Counting the bound states of the Hulthén potential

In the continuum in three dimensions, H = −½∇² + V(r) in atomic units, with V(r) = −0.05/(e^(0.05r) − 1). For E = 0, −0.01 and −0.05, limit the number N(ℓ) of levels below E with angular momentum ℓ, and the total Σ(2ℓ + 1)N(ℓ).

Limits and their constants are rounded outwards to the digits shown (lower ones down, upper ones up), before being turned into whole counts. The tables' limits and the percentages come from the printed numbers.

In t = ln r, N(ℓ) counts the levels of −d²/dt² − q below −λ², where λ = ℓ + ½ and q = r²(E − V)/0.5. At E = 0, q = 0.1r²/(e^(0.05r) − 1), which peaks at r ≈ 32. As q ≤ 25.91 ≤ 5.5², only ℓ ≤ 4 can count (Hardy). Each nodal interval needs its own share of ∫q₊^p dt, where q₊ = max(q, 0) (Bargmann for p = 1, otherwise Glaser–Martin–Grosse–Thirring):
∫q₊ dt = 20π²/3 ≈ 65.797, times 1/2, gives N ≤ 32.90/λ
∫q₊² dt ≈ 1149.4, times 3/16, gives N ≤ 215.6/λ³
∫q₊⁴ dt ≈ 531790, times 945/8192, gives N ≤ 61350/λ⁷
∫√q₊ dt ≈ 19.869, times 2/π, gives N ≤ 12.65, as V is monotonic (Calogero–Cohn)
Solvable wells in t, with y ∝ r^b, give both limits. Morse's c + A(2y − y²) has ⌈(√A − √(λ² − c))/|b| − ½⌉ levels. Pöschl and Teller's c + Ay/(1 + y)² has ⌈(√(A + b²/4) − 2√(λ² − c))/b − ½⌉ levels. A negative count means none. Interval arithmetic proves:
(a) Aimed at ℓ = 3, y = √(r/32) allows q ≥ −25.84 + 51(2y − y²), so N ≥ ⌈13.782 − 2√(λ² + 25.84)⌉.
(b) Aimed at ℓ = 0, y = (r/37)^(3/4) allows q ≥ −1.5 + 25(2y − y²), so N ≥ ⌈37/6 − 4√(λ² + 1.5)/3⌉.
(c) Aimed at ℓ = 3, y = (r/28)² allows q ≤ 7.16 + 84y/(1 + y)², so N ≤ ⌈4.110 − √(λ² − 7.16)⌉ for λ² > 7.16.
(d) Aimed at ℓ = 0, y = (r/22)^(5/4) allows q ≤ 0.08 + 116y/(1 + y)², so N ≤ ⌈8.131 − 8√(λ² − 0.08)/5⌉.
The table has the three integral limits that depend on λ, which are to be rounded down, and the lettered ones, which are to be rounded up. Then come the range that all the limits prove, Calogero and Cohn's included, and the true N from a validated node count.
ℓ | p=1 | p=2 | p=4 | (a) | (b) | (c) | (d) | proved | N
0 | 65.8 | 1730 | 7860000 | 3.56 | 4.40 | none | 7.48 | 5–8 | 6
1 | 21.94 | 63.9 | 3600 | 3.18 | 3.58 | none | 5.78 | 4–6 | 5
2 | 13.2 | 13.8 | 101 | 2.45 | 2.45 | none | 4.16 | 3–5 | 3
3 | 9.40 | 5.03 | 9.54 | 1.43 | 1.22 | 1.86 | 2.55 | 2 | 2
4 | 7.32 | 2.37 | 1.65 | 0.20 | −0.06 | 0.50 | 0.95 | 1 | 1
The total, 59, is bracketed by 5 + 12 + 15 + 14 + 9 = 55 and 8 + 18 + 25 + 14 + 9 = 74. For ℓ ≤ 4, Bargmann alone allows 319, and all the integrals 152. Numerically, as λ rises from ½, N drops at λ ≈ 0.768, 1.579, 2.376, 3.163, 3.941 and 4.714. These have Σλ ≈ 16.541 and Σλ³ ≈ 215.41, which are 50% and 99.9% of their Lieb–Thirring limits, 32.90 and 215.6.

At E = −0.01, q = 0.02r²(5/(e^(0.05r) − 1) − 1), which peaks at r ≈ 17 and vanishes at 35.8. As q ≤ 15.8 ≤ 4.5², only ℓ ≤ 3 can count. The integrals are about 32.922, 349.50, 60121 and 12.880, so N ≤ 16.47/λ, 65.54/λ³, 6936/λ⁷ and 8.20.
(a) Aimed at ℓ = 0, y = r/17 allows q ≥ 15(2y − y²), so N ≥ ⌈3.372 − λ⌉.
(b) Aimed at ℓ = 2, y = (r/14)² allows q ≤ 3.07 + 56y/(1 + y)², so N ≤ ⌈3.275 − √(λ² − 3.07)⌉ for λ² > 3.07.
(c) Aimed at ℓ = 0, y = (r/17)^(3/4) allows q ≤ 16(2y − y²), so N ≤ ⌈29/6 − 4λ/3⌉.
ℓ | p=1 | p=2 | p=4 | (a) | (b) | (c) | proved | N
0 | 32.94 | 525 | 888000 | 2.87 | none | 4.17 | 3–5 | 4
1 | 10.98 | 19.5 | 406 | 1.87 | none | 2.84 | 2–3 | 3
2 | 6.59 | 4.20 | 11.4 | 0.87 | 1.50 | 1.50 | 1–2 | 2
3 | 4.71 | 1.53 | 1.08 | −0.13 | 0.25 | 0.17 | 0–1 | 1
The total, 30, is bracketed by 3 + 6 + 5 = 14 and 5 + 9 + 10 + 7 = 31.

At E = −0.05, q = 0.1r²(1/(e^(0.05r) − 1) − 1), which peaks at r ≈ 6.9 and vanishes at 13.9. As q ≤ 6.8 ≤ 3.5², only ℓ ≤ 2 can count. The integrals are about 13.681, 62.057, 1966.7 and 8.2301, so N ≤ 6.841/λ, 11.64/λ³, 226.9/λ⁷ and 5.24.
(a) Aimed at ℓ = 0, y = r/6.9 allows q ≥ −0.02 + 6.8(2y − y²), so N ≥ ⌈2.107 − √(λ² + 0.02)⌉.
(b) Aimed at ℓ = 2, y = r/6.9 allows q ≤ 2.1 + 4.7(2y − y²), so N ≤ ⌈1.668 − √(λ² − 2.1)⌉ for λ² > 2.1.
(c) Aimed at ℓ = 0, y = r/9.5 allows q ≤ 0.08 + 8.9(2y − y²), so N ≤ ⌈2.4833 − √(λ² − 0.08)⌉.
ℓ | p=1 | p=2 | p=4 | (a) | (b) | (c) | proved | N
0 | 13.7 | 93.2 | 29100 | 1.58 | none | 2.08 | 2–3 | 2
1 | 4.57 | 3.45 | 13.3 | 0.60 | 1.29 | 1.02 | 1–2 | 1
2 | 2.74 | 0.75 | 0.38 | −0.40 | −0.36 | −0.0006 | 0 | 0
The total, 5, is bracketed by 2 + 3 = 5 and 3 + 6 = 9.